Raising a lower bound a few operators at a time: 6 electrons in 5 orbitals of the acetaldehyde enolate with its H4–C1–C2–O dihedral at 100°

The acetaldehyde enolate (C₂H₃O⁻, SMILES C=C[O-], with its heavy atoms numbered from the left), turned about its C1–C2 bond so that the dihedral H4–C1–C2–O is 100° (from 180°). Bond lengths in Å: C1–C2 1.35; C2–O 1.26. We keep 6 electrons in 5 localized RHF/6-31G* orbitals, and freeze the other 18. Filled in the mean field: 1 = σ(C1–C2), 2 = π(C2–O), 3 = p(C1). Empty: 4 = π*(C2–O), 5 = σ*(C1–C2).

Let a_p and b_p remove an up and a down electron from orbital p, and E_pq = a_p†a_q + b_p†b_q. Then H = Σ h_pq E_pq + ½ Σ (pq|rs) (E_pq E_rs − δ_qr E_ps) is defined by these rounded integrals, with h_pq = h_qp and (pq|rs) = (qp|rs) = (rs|pq). Any others are set to zero. That can drop small repulsion integrals. With that and the rounding, this H is only a model of the active space. Energies are in millihartree.
h11 = −2962, h22 = −2016, h33 = −1932, h44 = −1901, h55 = −1676, h12 = 4, h13 = −37, h14 = 4, h15 = 11, h23 = −43, h24 = −150, h25 = −5, h34 = −20, h35 = 17, h45 = −3
(11|11) = 769, (11|22) = 342, (11|33) = 482, (11|44) = 477, (11|55) = 680, (22|22) = 593, (22|33) = 250, (22|44) = 490, (22|55) = 344, (33|33) = 495, (33|44) = 319, (33|55) = 475, (44|44) = 542, (44|55) = 469, (55|55) = 659
(12|12) = 9, (13|13) = 48, (14|14) = 31, (15|15) = 143, (23|23) = 4, (24|24) = 134, (25|25) = 6, (34|34) = 17, (35|35) = 27, (45|45) = 29
(11|13) = 3, (11|15) = −17, (11|23) = 14, (11|24) = 95, (11|25) = 2, (11|35) = −6, (22|12) = −2, (22|13) = 16, (22|14) = −2, (22|15) = −59, (22|23) = −8, (22|24) = −107, (22|25) = −2, (22|34) = 38, (33|15) = 71, (33|24) = 43, (33|25) = 2, (33|34) = −37, (33|35) = −5, (44|13) = 5, (44|15) = −89, (44|23) = 9, (44|24) = 22, (44|34) = 38, (44|35) = −3, (55|13) = 2, (55|15) = −2, (55|23) = 12, (55|24) = 85, (55|25) = 2, (55|34) = −4, (55|35) = −6
(12|13) = 4, (12|14) = 16, (12|25) = −6, (12|35) = −3, (12|45) = −14, (13|14) = 3, (13|15) = −3, (13|24) = −5, (13|25) = −4, (13|35) = 24, (13|45) = −14, (14|25) = −12, (14|35) = −9, (14|45) = −26, (15|23) = −8, (15|24) = −27, (15|34) = −34, (23|24) = 18, (23|34) = 3, (24|25) = 2, (25|45) = 12

E₀ is the lowest energy of this finite-basis H for 6 electrons with total spin 0. ⟨H⟩ is linear in the moments γ_pq = ⟨E_pq⟩ and Γ(pq|rs) = ⟨E_pq E_rs⟩ − δ_qr γ_ps, the spin-free one- and two-electron reduced density matrices (RDMs). As H is real, we can take the state to be real, with γ_pq = γ_qp and Γ(pq|rs) = Γ(rs|pq) = Γ(qp|sr). Minimizing ⟨H⟩ over all values of the moments that meet a chosen set of necessary conditions is a semidefinite program, and gives a lower bound (the variational 2-RDM method, or bootstrap).

Our operators are the excitations E_pq, the triplet excitations M_pq = √6 b_p†a_q, the singlet pairs S_pq = b_q a_p + b_p a_q, the triplet pairs T_pq = √6 a_q a_p, the hole pairs S† and T†, and c_p = √2 a_p and c†. The square roots only clear fractions. Averaging a state over all directions of its spin leaves γ and Γ unchanged, so we always do so, for trial states too. Then γ and Γ determine the averages of our operators' products. Normal ordering gives
⟨E_pq†E_rs⟩ = δ_pr γ_qs + Γ(qp|rs)
⟨M_pq†M_rs⟩ = 3δ_pr γ_qs − Γ(qp|rs) − 2Γ(qs|rp)
⟨S_pq†S_rs⟩ = Γ(pr|qs) + Γ(ps|qr)
For holes, add 2δ_pq w_rs + 2δ_rs w_pq − δ_ps w_rq − δ_rq w_ps to each Γ(pq|rs), where w = δ − γ.

The N-representability conditions that we impose are:
- Sum rules, two for the number of electrons and one for the total spin: Σ γ_pp = 6, Σ_r Γ(pq|rr) = 5γ_pq and Σ_r Γ(pr|rq) = −γ_pq.
- Box bounds: 0 ≤ γ_pp ≤ 2, 0 ≤ Γ(pp|qq) ≤ 4, and any other γ is within ±1 and Γ within ±2.
- ⟨A†A⟩ ≥ 0 for each single operator A above.
- The square O†O has ⟨O†O⟩ ≥ 0 for every real combination O of the operators in a chosen basis, so that their moment matrix ⟨A†B⟩ is positive semidefinite. It has a block for each type of operator, and the constant 1 counts as type E. Complete blocks give the P (S, T), Q (S†, T†) and G (E, M) conditions.

This H is small enough to diagonalize, so we do that first. To make a trial state, we take the main kets of the exact lowest state, and optimize and round their amplitudes. This trial state, which we don't normalize, gives an upper bound. In its kets, pq creates the singlet pair a_p†b_q† + a_q†b_p†, and pp creates a_p†b_p†.
ψ = 500|11 22 33⟩ − 75|11 33 44⟩ − 28|22 33 55⟩ + 17|11 24 33⟩ + 10|11 22 34⟩ − 10|11 22 44⟩ + 8|15 22 34⟩ − 8|22 33 44⟩ − 7|11 22 55⟩ − 5|12 33 45⟩ − 4|13 22 45⟩ + 4|33 44 55⟩ + 2|15 24 33⟩ − |15 33 44⟩ − |24 33 55⟩
Its energy is U ≈ −7821.912, and its correlation energy, counted from its first ket, is 33. The orbitals hold 1.99, 1.95, 2.00, 0.05 and 0.01 electrons. By the gap we mean U minus the lower bound, and by a gain or loss a rise or fall of the lower bound. We also solve with complete blocks beforehand, and use that bound and E₀ to judge our progress and decide when to stop.

We start from the 77 operators that come nearest to annihilating ψ, and add 3 by a quick search that, after each solve, takes the candidate with the highest estimated gain per operator. That gives this basis:
Block E: all but the constant, E11, E22, E33, E41, E42, E43, E52 and E53
Block M: all but M41, M42, M43, M52 and M53
Block S: all but S11, S12, S13, S22, S23 and S33
Block S†: all but S45† and S55†
Block T: all but T12, T13 and T23
Block T†: all but T45†
Block c: c4, c5
Block c†: c1†, c2†, c3†
The bound is then −7932.1.

At each step we look for single operators or small groups that would rule out the current minimizer, and shortlist them, mainly by cheap estimates that use ψ. We try each candidate by solving again, and keep the one that raises the bound most per operator. Those that we show or work through are picked afterwards: the winner, and a sample that favours large gains and violations. Choices are made before rounding, and ties or very near ties are broken arbitrarily. Gains, losses and computed bounds follow from the rounded gaps, so a very small gain or loss shows as zero. Moments, matrix entries, weights and other diagnostics are each rounded from unrounded values, so they can disagree in the last digits, or show as zero when small. Numbers are computed in floating point unless they are called proved. Proved bounds are rounded outwards, and the windows between them come from the printed numbers, as do percentages. By the minimizer we mean the optimal moments, taken near their analytic centre if they aren't unique.

The dual solution is a certificate: it writes ⟨H⟩ as the bound plus nonnegative terms, such as weighted squares. A term's slack is its value in ψ, so the slacks add up to the gap and show where the bound, or ψ, falls short. In a tight certificate, an operator's square can therefore have a large weight only if the operator nearly annihilates ψ. A certificate's split into squares isn't unique, so squares that we quote in different places can come from different splits.

Step 1. The gap is 110.2. We try 23 candidates, and show 10.
Terms with most slack, taking at most one from each block: 27(2 + Γ(35|35)) has 53; the square of E15 − 0.8 E34 − 0.58 E24 + 0.35 E51 + … with weight 105 has 17; 6.0(2 + Γ(25|25)) has 12.
(a) The minimizer has Γ(25|25) = −2 (0.00 in ψ; coefficient 6 in ⟨H⟩, counting every term with this moment), γ22 = 1.91, γ55 = 0.01 and Γ(25|52) = −0.01. For O = E25 + 0.6 E52,
⟨O†O⟩ = [γ55 + Γ(25|52)] + 0.36[γ22 + Γ(25|52)] + 1.2Γ(25|25) = 0.00 + 0.68 − 2.40 = −1.72, against 0.70 in ψ.
Adding E52 would constrain Γ(25|25) and Γ(24|25), whose box-bound terms have slack 12 + 8 = 20. It gains 23.3.
(b) The minimizer has Γ(35|35) = −2 (−0.03 in ψ; coefficient 27 in ⟨H⟩), γ33 = 1.92, Γ(33|55) = 0.01 and Γ(35|53) = −0.01. For O = M35 − 0.6 M53,
⟨O†O⟩ = [3γ55 − 2Γ(33|55) − Γ(35|53)] + 0.36[3γ33 − 2Γ(33|55) − Γ(35|53)] + 3.6Γ(35|35) = 0.02 + 2.07 − 7.20 = −5.11, against 2.1 in ψ.
Adding M53 would constrain Γ(35|35), whose box-bound term has slack 53. It gains 59.2.
(c) The minimizer has Γ(33|33) = 1.85 and Γ(55|55) = 0.01. For O = S33† + 0.6 S55†,
⟨O†O⟩ = [4 − 4γ33 + 2Γ(33|33)] + 0.36[4 − 4γ55 + 2Γ(55|55)] + 2.4Γ(35|35) = 0.02 + 1.43 − 4.80 = −3.35, against 1.4 in ψ.
Adding S55† would constrain Γ(35|35) and Γ(25|25), whose box-bound terms have slack 53 + 12 = 65. It gains 66.0.
Gains from other candidates: E42 → 15.5; E53 → 51.6; M41 → 21.3; M52 → 28.9; S12 → 8.8; S22 → 19.8; S33 → 50.7.
We keep S55†, which puts a singlet pair into σ*(C1–C2). To see why S11† and S55† go together, note that S11†|22 33 55⟩ = S55†|11 22 33⟩. These kets have amplitudes −28 and 500 in ψ, so they cancel in S11† + 0.056 S55†. Its square averages to 0.0010 in ψ, against 0.013 for S11† alone. The new certificate has S55† in the square of S11† + 0.89 S33† + 0.2 S22† + 0.1 S55† + …, with weight 79, and its cross terms with S55† supply all of the coefficient 27 of Γ(35|35) in ⟨H⟩.

If a square averages to −v at the minimizer, forcing it up to zero should raise the bound by about kv²/2, where k is its stiffness. A new operator often gains more than that, since it allows other squares too. One extra solve gives the stiffness of every square: 1/k = gᵀ(∇²Φ)⁻¹g, where g is the gradient of that average with respect to the independent moments, and Φ = −μ Σ log det is the interior-point solver's barrier, summed over the blocks and scalar inequalities, at the central path's point with μ = gap/200. These estimates can be a poor guide, so we leave them out at steps where box bounds account for much of the gap, and out of a step's table, or its set of worked examples, if that has an estimate far above the gap.

Step 2. The gap is 44.2. We try 23 candidates, and show 10.
Slack in each block or other part of the certificate, leaving out any that rounds to zero: box bounds 8.0, E 19.9, M 10.8, S 0.2, S† 5.0, T† 0.3.
Terms with most slack: the square of E34 − 0.97 E15 + 0.74 E24 − 0.42 E51 + … with weight 70 has 17; the square of M15 − 0.98 M24 − 0.74 M34 − 0.67 M22 + … with weight 21 has 8; 4.0(2 + Γ(24|25)) has 8.
The off-diagonal moments that lower the minimizer's energy most, relative to ψ, are Γ(15|34) = 0.48 (0.08 in ψ; coefficient −68 in ⟨H⟩), Γ(15|24) = 0.35 (0.03 in ψ; coefficient −54 in ⟨H⟩) and Γ(24|42) = −0.08 (0.00 in ψ; coefficient 134 in ⟨H⟩).
The minimizer has Γ(24|25) = −2 (0.00 in ψ; coefficient 4 in ⟨H⟩), γ22 = 1.91, γ55 = 0.01, Γ(24|42) = −0.08 and Γ(25|52) = −0.01. For O = E25 + 0.6 E42,
⟨O†O⟩ = [γ55 + Γ(25|52)] + 0.36[γ22 + Γ(24|42)] + 1.2Γ(24|25) = 0.00 + 0.66 − 2.40 = −1.74, against 0.70 in ψ.
Adding E42 would give the enlarged matrix the lowest eigenvalue −1.3, whose eigenvector's square has stiffness 91, which suggests a gain of 77, except that a gain can't exceed the gap. It gains 15.5.
Other candidates:
add | lowest eigenvector of the enlarged matrix | eigenvalue −v | eigenvector's square in ψ | k | kv²/2 | gain
E41 | E25 − 0.2 E41 − 0.1 E14 − 0.09 E31 + … | −0.082 | 0.074 | 830 | 2.8 | 5.3
E43 | 0.9 E15 − 0.2 E43 − 0.2 E34 − 0.2 E24 + … | −0.12 | 0.086 | 610 | 4.4 | 9.9
E52 | 0.8 E24 + 0.5 E52 − 0.2 E14 − 0.09 E51 + … | −1.3 | 0.61 | 91 | 77 | 12.1
M41 | 0.7 M25 + 0.6 M35 + 0.2 M41 − 0.08 M14 + … | −0.36 | 0.27 | 170 | 11 | 21.5
M42 | 0.8 M25 − 0.5 M42 − 0.2 M15 + 0.1 M24 + … | −4.0 | 1.6 | 10 | 80 | 16.4
M52 | 0.8 M24 − 0.5 M52 − 0.2 M14 + 0.09 M51 + … | −3.8 | 1.8 | 10 | 72 | 16.4
M53 | 0.9 M14 − 0.3 M35 + 0.2 M53 − 0.07 M25 + … | −0.16 | 0.13 | 200 | 2.6 | 6.9
S22 | 0.8 S45 + 0.5 S22 + 0.1 S44 + … | −2.6 | 1.0 | 23 | 78 | 7.8
S45† | 0.8 S22† + 0.6 S45† − 0.1 S12† − 0.09 S13† + … | −3.2 | 0.75 | 20 | 102 | 25.7
We keep S45†, which puts a singlet pair into π*(C2–O) and σ*(C1–C2).

Step 3. The gap is 18.50. We try 24 candidates, and show 7.
Slack by part: E 11.9, M 2.7, S† 3.7, T† 0.2.
(a) The minimizer has Γ(15|24) = 0.25 (0.03 in ψ; coefficient −54 in ⟨H⟩). For A = E15, B = E24, C = E42 and D = E51,
⟨A†A⟩ = γ55 + Γ(15|51) = 0.012
⟨A†B⟩ = Γ(15|42) = −0.019, ⟨B†B⟩ = γ44 + Γ(24|42) = 0.07
⟨A†C⟩ = Γ(15|24) = 0.25, ⟨B†C⟩ = Γ(24|24) = −0.31, ⟨C†C⟩ = γ22 + Γ(24|42) = 1.89
⟨A†D⟩ = Γ(15|15) = −0.12, ⟨B†D⟩ = Γ(15|24) = 0.25, ⟨C†D⟩ = Γ(15|42) = −0.02, ⟨D†D⟩ = γ11 + Γ(15|51) = 1.99
So O = A − 0.8B − 0.3C + 0.2D has ⟨O†O⟩ = −0.088, against 0.092 in ψ.
Adding E42 would give eigenvalue −0.063 and stiffness 920, so we expect 1.8. It gains 3.30.
(b) The minimizer has Γ(15|34) = 0.41 (0.08 in ψ; coefficient −68 in ⟨H⟩) and Γ(15|24) = 0.25 (0.03 in ψ; coefficient −54 in ⟨H⟩). For A = E15, B = E43 and C = E42,
⟨A†A⟩ = γ55 + Γ(15|51) = 0.01
⟨A†B⟩ = Γ(15|34) = 0.41, ⟨B†B⟩ = γ33 + Γ(34|43) = 1.93
⟨A†C⟩ = Γ(15|24) = 0.25, ⟨B†C⟩ = γ23 + Γ(24|43) = 0.01, ⟨C†C⟩ = γ22 + Γ(24|42) = 1.89
So O = A − 0.2B − 0.1C has ⟨O†O⟩ = −0.11, against 0.070 in ψ.
Adding E42 and E43 would give eigenvalue −0.12 and stiffness 980, so we expect 7.1. They gain 13.79, and separately they gain 3.30 and 6.28.
Gains from other candidates: E11 → 1.67; E43 → 6.28; M41 → 4.59; M41, M52 and M53 → 5.91; T45† → 5.84.
We keep E42 and E43.

Step 4. The gap is 4.71. We try 24 candidates, and show 10.
Terms with most slack: the square of M45 − 0.47 M25 + 0.37 M13 + 0.24 M14 + … with weight 39 has 1.0; the square of S12† + 0.64 S11† + 0.46 S33† + 0.31 S14† + … with weight 105 has 0.6; the square of E15 − 0.66 E45 + 0.55 E35 − 0.31 E25 + … with weight 76 has 0.43.
(a) The minimizer has Γ(35|35) = −0.073 (−0.03 in ψ; coefficient 27 in ⟨H⟩), Γ(15|15) = −0.134 (−0.111 in ψ; coefficient 143 in ⟨H⟩), Γ(11|11) = 1.99, Γ(13|13) = 0.01, Γ(33|33) = 1.98 and Γ(55|55) = 0.0077. For O = S55 + 0.07 S11 + 0.04 S33,
⟨O†O⟩ = 2Γ(55|55) + 0.0098Γ(11|11) + 0.0032Γ(33|33) + 0.28Γ(15|15) + 0.16Γ(35|35) + 0.0112Γ(13|13) = 0.0154 + 0.0195 + 0.0063 − 0.0375 − 0.0117 + 0.0001 = −0.0079, against 0.0036 in ψ.
Adding S11 and S33 would give eigenvalue −0.018 and stiffness 2600, so we expect 0.42. They gain 0.58, and separately they gain 0.25 and 0.10.
(b) The minimizer has Γ(13|41) = −0.10 (−0.04 in ψ; coefficient 6 in ⟨H⟩) and γ15 = 0.036 (0.003 in ψ; coefficient 22 in ⟨H⟩). For A = E45, B = E31, C = E21 and D = E41,
⟨A†A⟩ = γ55 + Γ(45|54) = 0.0099
⟨A†B⟩ = Γ(13|45) = 0.0063, ⟨B†B⟩ = γ11 + Γ(13|31) = 0.0111
⟨A†C⟩ = Γ(12|45) = 0.0166, ⟨B†C⟩ = Γ(12|31) = 0.0035, ⟨C†C⟩ = γ11 + Γ(12|21) = 0.043
⟨A†D⟩ = γ15 + Γ(14|45) = 0.036, ⟨B†D⟩ = Γ(13|41) = −0.104, ⟨C†D⟩ = Γ(12|41) = −0.063, ⟨D†D⟩ = γ11 + Γ(14|41) = 1.93
So O = A − 0.8B − 0.4C − 0.1D has ⟨O†O⟩ = −0.0068, against 0.014 in ψ.
Adding E41 would give eigenvalue −0.0067 and stiffness 21000, so we expect 0.47. It gains 0.59.
Gains from other candidates: E11 → 0.16; E11 and E22 → 0.82; E22 → 0.24; E53 → 0.32; M41 → 0.44; S11 → 0.25; S11 and S22 → 0.40; T45† → 0.19.
We keep E41, which moves an electron from σ(C1–C2) to π*(C2–O).

Step 5. The gap is 4.12. We try 21 candidates, and show 11.
Slack by part: E 1.04, M 1.45, S 0.07, S† 1.22, T† 0.34.
(a) The minimizer has Γ(14|25) = 0.05 (0.01 in ψ; coefficient −24 in ⟨H⟩) and Γ(22|44) = 0.023 (0.010 in ψ). For A = M15, B = M24, C = M42 and D = M51,
⟨A†A⟩ = 3γ55 − 2Γ(11|55) − Γ(15|51) = 0.028
⟨A†B⟩ = −2Γ(12|45) − Γ(15|42) = −0.018, ⟨B†B⟩ = 3γ44 − 2Γ(22|44) − Γ(24|42) = 0.133
⟨A†C⟩ = −2Γ(14|25) − Γ(15|24) = −0.155, ⟨B†C⟩ = −3Γ(24|24) = 0.875, ⟨C†C⟩ = 3γ22 − 2Γ(22|44) − Γ(24|42) = 5.82
⟨A†D⟩ = −3Γ(15|15) = 0.40, ⟨B†D⟩ = −2Γ(14|25) − Γ(15|24) = −0.16, ⟨C†D⟩ = −2Γ(12|45) − Γ(15|42) = −0.02, ⟨D†D⟩ = 3γ11 − 2Γ(11|55) − Γ(15|51) = 5.96
So O = A − B + 0.2C − 0.1D has ⟨O†O⟩ = −0.034, against 0.017 in ψ.
Adding M42 would give eigenvalue −0.019 and stiffness 860, so we expect 0.16. It gains 0.31.
(b) The minimizer has Γ(25|45) = −0.0052 (0.000 in ψ; coefficient 24 in ⟨H⟩), Γ(15|15) = −0.132 (−0.111 in ψ; coefficient 143 in ⟨H⟩), Γ(11|11) = 1.99, Γ(12|14) = 0.002, Γ(22|44) = 0.023, Γ(24|42) = −0.008 and Γ(55|55) = 0.0068. For O = S55 + 0.4 S24 + 0.07 S11,
⟨O†O⟩ = 2Γ(55|55) + 0.16[Γ(22|44) + Γ(24|42)] + 0.0098Γ(11|11) + 1.6Γ(25|45) + 0.28Γ(15|15) + 0.112Γ(12|14) = 0.0136 + 0.0024 + 0.0195 − 0.0083 − 0.0370 + 0.0002 = −0.0096, against 0.0030 in ψ.
Adding S11 would give eigenvalue −0.012 and stiffness 3300, so we expect 0.24. It gains 0.24.
Gains from other candidates: E33 → 0.16; E52 → 0.05; E53 → 0.26; M43 → 0.04; M53 → 0.26; S11 and S33 → 0.50; S23 → 0.01; S33 → 0.05; T45† → 0.01.
We keep M42, which moves an electron from π(C2–O) to π*(C2–O) and flips its spin. Note that M24|11 33 44⟩ = −M42|11 22 33⟩. These kets have amplitudes −75 and 500 in ψ, so they cancel in M24 − 0.15 M42. Its square averages to 0.0008 in ψ, against 0.13 for M24 alone. The new certificate has M42 in the square of M24 + 0.35 M44 + 0.26 M33 − 0.17 M42 + …, with weight 52, and its cross terms with M42 supply 53 of the coefficient 134 of Γ(24|24) in ⟨H⟩.

Step 6. The gap is 3.81. We try 21 candidates, and show 10.
(a) The minimizer has Γ(15|15) = −0.130 (−0.111 in ψ; coefficient 143 in ⟨H⟩), Γ(55|55) = 0.0051 (0.0066 in ψ) and Γ(11|11) = 1.99. For O = S55 + 0.07 S11,
⟨O†O⟩ = 2Γ(55|55) + 0.0098Γ(11|11) + 0.28Γ(15|15) = 0.0102 + 0.0195 − 0.0364 = −0.0067, against 0.0016 in ψ.
Adding S11 would give eigenvalue −0.014 and stiffness 5500, so we expect 0.54. It gains 0.56.
(b) The minimizer has Γ(45|45) = −0.0039 (0.002 in ψ; coefficient 29 in ⟨H⟩), Γ(14|14) = −0.054 (−0.031 in ψ; coefficient 31 in ⟨H⟩), Γ(12|12) = 0.01, Γ(22|22) = 1.95, Γ(24|24) = −0.292, Γ(25|25) = −0.015 and Γ(44|44) = 0.046. For O = S55 + 0.8 S44 + 0.1 S11 + 0.1 S22,
⟨O†O⟩ = 2Γ(55|55) + 1.28Γ(44|44) + 0.02Γ(11|11) + 0.02Γ(22|22) + 3.2Γ(45|45) + 0.4Γ(15|15) + 0.4Γ(25|25) + 0.32Γ(14|14) + 0.32Γ(24|24) + 0.04Γ(12|12) = 0.148 (diagonal) − 0.181 (cross terms) = −0.033, against 0.0093 in ψ.
Adding S11 and S22 would give eigenvalue −0.023 and stiffness 1500, so we expect 0.40. They gain 0.66, and separately they gain 0.56 and 0.04.
Gains from other candidates: E11 → 0.05; E11 and E22 → 1.01; E22 → 0.05; E33 → 0.06; E53 → 0.19; M41 → 0.03; M53 → 0.17; T45† → 0.01.
We keep S11, which takes a singlet pair from σ(C1–C2). Note that S55|22 33 55⟩ = S11|11 22 33⟩. These kets have amplitudes −28 and 500 in ψ, so they cancel in S55 + 0.056 S11. Its square averages to 0.00078 in ψ, against 0.013 for S55 alone. The new certificate has S11 in the square of S55 + 0.23 S15 + 0.1 S44 + 0.06 S11 + …, with weight 90, and its cross terms with S11 supply 22 of the coefficient 143 of Γ(15|15) in ⟨H⟩.

Step 7. The gap is 3.25. We try 19 candidates, and show 6.
Terms with most slack: the square of E45 − 0.62 E35 + 0.46 E12 − 0.43 E21 + … with weight 70 has 0.6; the square of S33† + 0.57 S11† − 0.38 S24† + 0.36 S22† + … with weight 85 has 0.5.
Off the diagonal, the energy is lowered most by Γ(33|34) = 0.069 (0.039 in ψ; coefficient −74 in ⟨H⟩), Γ(15|33) = −0.007 (0.005 in ψ; coefficient 142 in ⟨H⟩) and γ24 = 0.061 (0.056 in ψ; coefficient −300 in ⟨H⟩).
add | eigenvector | −v | in ψ | k | kv²/2 | gain
E11, E22 | 0.7 E15 + 0.4 E55 + 0.3 E11 − 0.3 E44 + … | −0.0045 | 0.0012 | 37000 | 0.37 | 0.80
S22 | 0.7 S55 + 0.7 S44 − 0.2 S24 + 0.1 S22 + … | −0.011 | 0.0029 | 1300 | 0.08 | 0.10
S22, S33 | 0.8 S55 + 0.6 S44 + 0.1 S22 − 0.1 S24 + … | −0.019 | 0.0033 | 1300 | 0.23 | 0.57
S23 | S55 + 0.2 S24 + 0.2 S15 − 0.022 S23 + … | −0.00074 | 0.0028 | 31000 | 0.01 | 0.03
S33 | S55 + 0.1 S44 + 0.1 S35 + 0.05 S33 + … | −0.0078 | 0.0052 | 7600 | 0.23 | 0.47
T45† | 0.7 T34† − 0.4 T15† + 0.4 T24† + 0.016 T45† + … | −0.00048 | 0.0020 | 18000 | <0.01 | 0.01
We keep S33, which takes a singlet pair from p(C1). The new certificate has S33 in the square of S55 + 0.25 S15 + 0.09 S44 + 0.024 S33 + …, with weight 118, and its cross terms with S33 supply 12 of the coefficient 27 of Γ(35|35) in ⟨H⟩.

Step 8. The gap is 2.783. We try 17 candidates, and show 6.
add | eigenvector | −v | in ψ | k | kv²/2 | gain
E11, E22 | 0.7 E15 + 0.3 E55 + 0.3 E11 − 0.3 E44 + … | −0.0054 | 0.0015 | 27000 | 0.39 | 0.742
E33 | 0.7 E15 − 0.6 E24 + 0.2 E35 + 0.04 E33 + … | −0.0039 | 0.0015 | 14000 | 0.11 | 0.133
E53 | 0.8 E35 − 0.5 E25 − 0.4 E31 + 0.021 E53 + … | −0.00069 | 0.0012 | 110000 | 0.026 | 0.078
M43 | 0.7 M34 − 0.5 M15 − 0.3 M45 − 0.03 M43 + … | −0.0030 | 0.0035 | 8800 | 0.040 | 0.062
S22 | 0.7 S44 + 0.7 S55 − 0.2 S24 + 0.1 S22 + … | −0.012 | 0.0015 | 1400 | 0.10 | 0.104
T45† | 0.8 T34† + 0.3 T35† − 0.3 T14† + 0.014 T45† + … | −0.00078 | 0.0020 | 11000 | 0.003 | 0.008
We keep E11 and E22. The sum E11 + E55 counts the electrons in σ(C1–C2) and σ*(C1–C2) together, and that number fluctuates much less than its parts: its variance is 0.0018 in ψ, against 0.016 for E11 alone. The new certificate has E11 in the square of E15 + 0.21 E55 − 0.19 E44 + 0.18 E11 + …, with weight 445.

Step 9. The gap is 2.041. We try 13 candidates.
Slack by part: E 1.01, M 0.35, S 0.17, S† 0.31, T† 0.20.
Off the diagonal, the energy is lowered most by Γ(15|22) = 0.016 (0.004 in ψ; coefficient −118 in ⟨H⟩), γ24 = 0.060 (0.056 in ψ; coefficient −300 in ⟨H⟩), Γ(22|24) = 0.071 (0.066 in ψ; coefficient −214 in ⟨H⟩) and Γ(15|15) = −0.117 (−0.111 in ψ; coefficient 143 in ⟨H⟩).
As a check, we then solve for each operator not yet in block E, with these gains: the constant → 0.043; E33 → 0.043; E52 → 0.070; E53 → 0.119.
And for each not yet in block M: M41 → 0.005; M43 → 0.036; M52 → 0.000; M53 → 0.071.
And for each not yet in block S: S12 → 0.001; S13 → 0.000; S22 → 0.107; S23 → 0.039.
And for each not yet in block T†: T45† → 0.005.
The best of these is also the best of our candidates. We keep E53, which moves an electron from p(C1) to σ*(C1–C2). Note that E35|11 22 55⟩ = E53|11 22 33⟩. These kets have amplitudes −7 and 500 in ψ, so they cancel in E35 + 0.014 E53. Its square averages to 0.00013 in ψ, against 0.00050 for E35 alone.

With 11 operators added, the bound is −7823.834 and the gap is 1.922. We stop here, because little is left to gain in this way.

To judge what completing one block would gain, we can add up kv²/2 over the negative eigenvectors that it would have at the last minimizer:
block | lowest eigenvalue | Σ kv²/2 | gain
E | −0.00083 | 0.064 | 0.099
M | −0.0021 | 0.045 | 0.117
S | −0.013 | 0.14 | 0.180
T | 0.0011 | 0 | 0.000
T† | −0.00016 | 0.002 | 0.005
Completing every block, which gives all of P, Q and G, would leave a gap of 1.577. Adding the T1 and T2 conditions as well, ⟨O†O + OO†⟩ ≥ 0 for every cubic O, would leave 0.188.

The sum-of-squares certificate for the conditions that we chose, rounded to rational numbers and verified in exact arithmetic, proves E₀ ≥ −7823.834. These are some of its main squares:
weight | operator | slack
576 | E15 − 0.16 E44 + 0.16 E55 − 0.15 E34 + … | 0.17
128 | E24 + 0.21 E55 − 0.19 E22 + 0.16 E11 + … | 0.06
112 | S24† − 0.59 S22† + 0.24 S23† − 0.09 S34† + … | 0.05
62 | S22† − 0.18 S23† + 0.15 S44† − 0.09 S15† + … | 0.02
41 | M22 + 0.91 M33 + 0.71 M44 − 0.63 M15 + … | 0.14
25 | M24 + 0.38 M44 + 0.29 M55 + 0.25 M33 + … | 0.03
Since E15 takes an electron from the nearly empty σ*(C1–C2), it nearly annihilates ψ, and its square averages to only 0.010 there.

With the trial state, we have proved −7823.834 ≤ E₀ ≤ −7821.911, a window of 1.923, or 5.8% of ψ's correlation energy. Our earlier diagonalization gave E₀ ≈ −7822.095, so the lower bound is off by 1.739 and the upper by 0.184.